9 to 45 fermions held together by a Gaussian well in two dimensions

N identical fermions move in the two-dimensional continuum at zero total momentum, with H = Σpᵢ²/2m + Σv(rᵢⱼ) over all pairs and v(r) = −4 exp(−r²). Units are ħ = m = 1. They have three spin states. Bound the bottom E of the spectrum when these hold 3 + 3 + 3, 5 + 5 + 4, 6 + 6 + 6 or 15 + 15 + 15 particles.

Bounds are rounded outwards (lower ones down, upper ones up), with each boson energy in the summary rounded up; error margins can move even an exact value by one in its last digit. Gaps come from the printed numbers.

Pairs. At zero total momentum H is the sum over pairs of ap² + v with a = 2/N (Hall–Post), so an even pair is above that operator's lowest even level, and an odd pair above its lowest odd one (0 if there is none). Even pairs outnumber odd ones by at most Σ(column − row) over the Young diagram whose columns are the spin populations.
Stars. H is also half the sum, over each choice of a central particle, of the others moving independently around it in ap² + v with a = 1/(N − 1) (Lévy-Leblond). They must fill its levels by Pauli's rule. Let Fₙ be the sum of the lowest n states; labels such as 1p count the levels within a partial wave. A spin state with n particles then contributes [(N − n)Fₙ + nFₙ₋₁]/2.
Upper bounds come from determinants of oscillator orbitals, the lowest being exp(−r²/2s), filled in the order x, y, xx, xy, …. With Q quanta, their internal kinetic energy is (Q + (N − 1))/2s, and their potential energy is a sum of Talmi integrals Iₖ, the means of v in the densities r²ᵏ exp(−r²/2s). As v is concave in r², any tangent α + λr² lies above it, and that solvable problem bounds E from the same side (envelope theory).

N = 3 + 3 + 3. At a = 2/9 the even and odd levels are at least −2.344 and −0.958. The diagram gives 0, so at least 18 of the 36 pairs are odd, and E ≥ 18 × (−2.344) + 18 × (−0.958) ≥ −59.44. At a = 1/8 the lowest states are at or above −2.714 (1s) and −1.571 (1p ×2), so E ≥ 9 F₃ + 4.5 F₂ = 9 × (−5.856) + 4.5 × (−4.285) ≥ −71.99. The determinant has Q = 6 and ⟨H⟩ = 7/s + 15I₀ + 15I₁ + 6I₂. At s = 0.19, I₀, I₁, … ≈ −2.89855, −2.10040, −1.52203, so ⟨H⟩ ≈ 36.842 − 84.116 and E ≤ −47.27. The tangent at r = 0.735 has α ≈ −3.5894 and λ ≈ 2.3305, so E ≤ 36α + 14√(18λ) ≤ −38.54.

N = 5 + 5 + 4. At a = 1/7 the even and odd levels are at least −2.635 and −1.435. The diagram gives −13, so at least 52 of the 91 pairs are odd, and E ≥ 39 × (−2.635) + 52 × (−1.435) ≥ −177.4. At a = 1/13 the lowest states are at or above −2.969 (1s), −2.023 (1p ×2), −1.253 (2s) and −1.172 (1d ×2), so E ≥ 9 F₅ + 10 F₄ + 2 F₃ = 9 × (−9.440) + 10 × (−8.268) + 2 × (−7.015) ≥ −181.7. The determinant has Q = 16 and ⟨H⟩ = 14.5/s + (1815/64)I₀ + (649/16)I₁ + (69/32)I₂ + (201/16)I₃ + (471/64)I₄. At s = 0.156, I₀, I₁, … ≈ −3.0488, −2.3238, −1.7712, −1.3500, −1.0289, so ⟨H⟩ ≈ 92.95 − 209.07 and E ≤ −116.1. The tangent at r = 0.746 has α ≈ −3.569 and λ ≈ 2.293, so E ≤ 91α + 29√(28λ) ≤ −92.4.

N = 6 + 6 + 6. At a = 1/9 the even and odd levels are at least −2.781 and −1.687. The diagram gives −27, so at least 90 of the 153 pairs are odd, and E ≥ 63 × (−2.781) + 90 × (−1.687) ≥ −327.1. At a = 1/17 the lowest states are at or above −3.090 (1s), −2.244 (1p ×2), −1.529 (2s) and −1.468 (1d ×2), so E ≥ 18 F₆ + 9 F₅ = 18 × (−12.043) + 9 × (−10.575) ≥ −312.0. The determinant has Q = 24 and ⟨H⟩ = 20.5/s + 42I₀ + 69I₁ − 3I₂ + 27I₃ + 18I₄. At s = 0.132, I₀, I₁, … ≈ −3.1646, −2.5036, −1.9807, −1.5670, −1.2397, so ⟨H⟩ ≈ 155.3 − 364.3 and E ≤ −209.0. The tangent at r = 0.723 has α ≈ −3.611 and λ ≈ 2.372, so E ≤ 153α + 41√(36λ) ≤ −173.6.

N = 15 + 15 + 15. At a = 2/45 the even and odd levels are at least −3.202 and −2.452. The diagram gives −270, so at least 630 of the 990 pairs are odd, and E ≥ 360 × (−3.202) + 630 × (−2.452) ≥ −2698. At a = 1/44 the lowest states are at or above −3.420 (1s), −2.864 (1p ×2), −2.357 (2s), −2.333 (1d ×2), −1.876 (2p ×2), −1.829 (1f ×2), −1.448 (3s), −1.424 (2d ×2) and −1.352 (1g ×2), so E ≥ 45 F₁₅ + 22.5 F₁₄ = 45 × (−30.581) + 22.5 × (−29.229) ≥ −2034. The determinant has Q = 120 and ⟨H⟩ = 82/s + ⟨V⟩. At s = 0.083, ⟨H⟩ ≈ 988 − 2390 and E ≤ −1402. The tangent at r = 0.712 has α ≈ −3.631 and λ ≈ 2.409, so E ≤ 990α + 164√(90λ) ≤ −1179.

Summary. The first bound puts every pair in the even level. The gap is between the best lower bound and the upper one, relative to the size of the lower bound.
N | no Pauli rule | parity | stars | upper bound | gap
3 + 3 + 3 | −84.39 | −59.44 | −71.99 | −47.27 | 20% (parity)
5 + 5 + 4 | −239.8 | −177.4 | −181.7 | −116.1 | 35% (parity)
6 + 6 + 6 | −425.5 | −327.1 | −312.0 | −209.0 | 33% (stars)
15 + 15 + 15 | −3170 | −2698 | −2034 | −1402 | 31% (stars)
Subtracting the energy of a Gaussian state of as many bosons proves that antisymmetry costs at least −59.44 + 84.11 = 24.67 for N = 9, −177.4 + 239.4 = 62.0 for N = 14, −312.0 + 424.9 = 112.9 for N = 18 and −2034 + 3169 = 1135 for N = 45.